Making a bootstrap see the offset charge of a Cooper-pair box with Josephson energy −8 cos φ − 0.5 cos 4φ

An island has H = 4(n − g)² + V in units of e²/2C, with V = −8 cos φ − 0.5 cos 4φ and offset charge g = 0.4. The phase has period 2π, and n = −i d/dφ counts Cooper pairs, with no cut-off. Bound the ground energy E₀.

Bounds, including those on ε and the shift, are rounded outwards (lower ones down, upper ones up). Gaps and percentages come from the printed numbers.

The charging energy is 4n² − 3.2n + 0.64. With u = exp(iφ), n − g has the same commutators as n, so squares alone can't prove more than the ground energy at g = 0. But charges are integers, which makes P = n(n − 1) nonnegative.

The bound that ignores the offset is min ε, where ε is the local energy of any exp F at g = 0. Take
  F = 0.93 cos φ
  ∂F = −0.93 sin φ
  ε = −1.7298 − 4.28 cos φ + 1.7298 cos 2φ − 0.5 cos 4φ
A sum of squares proves ε ≥ −4.79, so E₀ ≥ −4.79. With more harmonics,
  F = 1.13 cos φ − 0.05 cos 2φ + 0.01 cos 4φ
  ε = −2.577 − 3.028 cos φ + 1.7698 cos 2φ − 0.6328 cos 3φ + 0.16 cos 4φ + 0.1808 cos 5φ − 0.016 cos 6φ + 0.0032 cos 8φ
Now ε ≥ −4.59, so E₀ ≥ −4.59. On the charge states −1, 0, 1, 2,
  H = [7.84, −4, 0, 0; −4, 0.64, −4, 0; 0, −4, 1.44, −4; 0, 0, −4, 10.24],
and the vector (0.33, 1, 0.88, 0.24) gives E₀ ≤ −4.209.

Level L imposes ⟨O†O⟩ ≥ 0 on products of up to L of V's exponentials, or up to L − 1 and one charge, and ⟨O†PO⟩ ≥ 0 on products of up to L − 1. The duals are checked exactly. The gap is the distance to the best upper bound, relative to the shift E₀(g) − E₀(0) ≈ 0.0191.

L | free moments | lower bound without P | with P | gap | seconds
1 | 10 | −4.853 | −4.853 | 30 | 0.01
2 | 32 | −4.291 | −4.288 | 0.88 | 0.04
3 | 56 | −4.29038560 | −4.271238129 | 4.2×10⁻⁶ | 0.2

A trial state with |n| ≤ 30 gives E₀ ≤ −4.271238049. At g = 0, the last bound without P and a similar trial state put E₀(0) in [−4.29038560, −4.290385036], so the shift lies in [0.019146907, 0.019147551]. At level 2 the heaviest term with P is about 0.51 O†PO, with O ≈ 1 − 0.3u − 0.3u⁻¹, rounded to tenths and without any smaller terms.

kept at level 3 (selected cases) | lower bound | part of the full gain
no P | −4.29039 | 0%
only ⟨P⟩ ≥ 0 | −4.29039 | 0%
⟨O†PO⟩ with up to one exponential | −4.28662 | 19.7%
everything | −4.27124 | 100%

The last optimum without P has ⟨n⟩ = g and ⟨n(n − 1)⟩ = 0.18, so ⟨P⟩ ≥ 0 by itself doesn't exclude it.

As the offset varies:

g | E₀, from level 3 and a trial state
0.1 | [−4.288399, −4.288381]
0.2 | [−4.2831250, −4.2831161]
0.3 | [−4.2765693, −4.2765681]
0.5 | [−4.2691945, −4.2691943]